Confining the equilibrium size of ³Eu in two electrons on four charges 1/2 (square)

Two electrons move in the continuum around fixed point charges: X(1), X(2), X(3) and X(4) go round a square of side R. In atomic units Ĥ = h₁ + h₂ + 1/r₁₂ + C/R, with h = −∇²/2 − (1/2)/r_X(1) − (1/2)/r_X(2) − (1/2)/r_X(3) − (1/2)/r_X(4). Here C/R is the centres' exact repulsion, so C is 4·(1/4)/1 + 2·(1/4)/1.414 ≈ 1.354. The point group is D4h, with X(1) at (0.71, 0, 0)R, X(2) at (0, 0.71, 0)R, X(3) at (−0.71, 0, 0)R and X(4) at (0, −0.71, 0)R. E(R) is the lowest level in ³Eu (transforming like x). Where is its minimum, with the shape held fixed?

Bounds are rounded outwards (lower ones down, upper ones up), C is rounded down in the bound for small R, and each chord's constant term comes from its rounded slope. Gaps and percentages come from the printed numbers, and the gaps are rounded up.

At each size, h is replaced by certified lower bounds on its levels, and 1/r₁₂ by the smaller (Q r₁₂ Q)⁻¹ on a set Q of orbital pairs. That is Bazley's lower bound on E, and it also gives a ρ below the next level. A normalized ψ of K correlated Gaussians gives the upper bound λ, with residual r = (Ĥ − λ)ψ. For a shift c that makes Ĥ + c positive, (Ĥ − E)(Ĥ − ρ)/(Ĥ + c) ≥ 0. This weighted form of Temple's inequality puts E within the gap μ(ρ + c)/(ρ − λ) of λ, for a certified μ ≥ ⟨r|(Ĥ + c)⁻¹|r⟩, rounded up far enough to cover the rounding of λ. An uncertified scan with a small basis locates the well and guides the choice of sizes. At R = 3.13, where ρ = −0.303 and c = 1.398:

K | λ | weighted gap
8 | −0.4141 | 0.00374·1.095/0.1111 ≤ 0.0369
16 | −0.41562 | 0.000731·1.095/0.11262 ≤ 0.00711
32 | −0.41590 | 0.000135·1.095/0.11290 ≤ 0.00131
64 | −0.415950 | 1.47×10⁻⁵·1.095/0.112950 ≤ 0.000143
128 | −0.4159548 | 2.00×10⁻⁶·1.095/0.1129548 ≤ 0.0000194
256 | −0.41595552 | 2.59×10⁻⁷·1.095/0.11295552 ≤ 0.00000252

The well's lowest upper bound is U = −0.41595552, at R = 3.13. Other sizes, each with its own c, can do with fewer Gaussians where they lie well above that:

R | Bazley | ρ | K | λ | weighted gap | best lower bound L | seconds
1.5 | −0.2899 | −0.199 | 8 | −0.2841 | 0.00719·1.809/0.0851 ≤ 0.1529 | −0.2899 | 16
2.55 | −0.4105 | −0.303 | 64 | −0.408122 | 1.79×10⁻⁵·1.237/0.105122 ≤ 0.000211 | −0.408333 | 25
2.96 | −0.4178 | −0.304 | 128 | −0.4153971 | 1.70×10⁻⁶·1.129/0.1113971 ≤ 0.0000173 | −0.4154144 | 43
3.085 | −0.4181 | −0.304 | 256 | −0.41591350 | 2.77×10⁻⁷·1.088/0.11191350 ≤ 0.00000270 | −0.41591620 | 150
3.118 | −0.4181 | −0.303 | 256 | −0.41595118 | 2.64×10⁻⁷·1.093/0.11295118 ≤ 0.00000256 | −0.41595374 | 130
3.13 | −0.4182 | −0.303 | 256 | −0.41595552 | 2.59×10⁻⁷·1.095/0.11295552 ≤ 0.00000252 | −0.41595804 | 140
3.152 | −0.4180 | −0.303 | 256 | −0.41595092 | 2.45×10⁻⁷·1.078/0.11295092 ≤ 0.00000234 | −0.41595326 | 140
3.19 | −0.4179 | −0.302 | 256 | −0.41590606 | 2.49×10⁻⁷·1.084/0.11390606 ≤ 0.00000237 | −0.41590843 | 130
3.33 | −0.4171 | −0.301 | 128 | −0.4153743 | 1.80×10⁻⁶·1.043/0.1143743 ≤ 0.0000165 | −0.4153908 | 46
3.9 | −0.4104 | −0.293 | 64 | −0.4090302 | 1.39×10⁻⁵·0.82/0.1160302 ≤ 0.0000983 | −0.4091285 | 19
6.5 | −0.3618 | −0.274 | 8 | −0.3596 | 0.00302·0.698/0.0856 ≤ 0.0247 | −0.3618 | 12
14 | −0.2976 | −0.278 | 8 | −0.2965 | 0.000369·0.766/0.0185 ≤ 0.0153 | −0.2976 | 11
30 | −0.2719 | −0.263 | 8 | −0.27149 | 0.000170·0.832/0.00849 ≤ 0.01666 | −0.2719 | 19

Scaling lengths by R turns R²Ĥ into a kinetic energy plus R times a fixed potential, so R²E is concave and lies above its chords. Between sizes a and b, R²(E − U) is therefore at least its own chord less |U|(R − a)(b − R). Give each size with L > U the reach w = R√((L − U)/|U|), rounded down. By Cauchy–Schwarz, E stays above U between two sizes whose reaches add up to more than the step between them:

R | L − U | w | w + next w, against the step
1.5 | 0.12605552 | 0.825 | 1.17 > 1.05
2.55 | 0.00762252 | 0.345 | 0.451 > 0.41
2.96 | 0.00054112 | 0.106 | 0.1359 > 0.125
3.085 | 0.00003932 | 0.0299 | 0.03635 > 0.033
3.118 | 0.00000178 | 0.00645 | —
3.13 | −0.00000252 | no reach | —
3.152 | 0.00000226 | 0.00734 | 0.04124 > 0.038
3.19 | 0.00004709 | 0.0339 | 0.1559 > 0.14
3.33 | 0.00056472 | 0.122 | 0.621 > 0.57
3.9 | 0.00682702 | 0.499 | 2.839 > 2.6
6.5 | 0.05415552 | 2.34 | 9.8 > 7.5
14 | 0.11835552 | 7.46 | 25.06 > 16
30 | 0.14405552 | 17.6 | —

For small R, uniting the centres and dropping the electrons' repulsion (1s 2s, charge 2) gives E ≥ −2.5 + 1.3535/R, which is at least −0.25 up to R = 0.6. Its reach there is 0.378, and 1.203 > 0.9 joins it to R = 1.5. For large R, the lowest level of h is above −0.1702 at R = 30 and never falls on stretching (Lieb and Simon), so from there on E ≥ −0.3404 > U. Over all R, then, E is lowest between R = 3.118 and 3.152 (±0.54%). The chords there, rounded down to R²E ≥ 4.07037990 − 2.60238953R and 4.09698572 − 2.61088979R, keep E above −0.4159582 and −0.4159611, so that minimum is in [−0.4159611, −0.41595552]. The minimum is between 0.16595552 and 0.1659611 below separated centres with one 1s electron on a charge 1/2 and one 1s electron on another charge 1/2 (−1/8 − 1/8 = −0.25), a depth known to ±0.0017%. Other ways of breaking up, or of changing shape, may lie lower. Bazley's bounds alone first exceed U at R = 2.55 and 3.9, going outwards.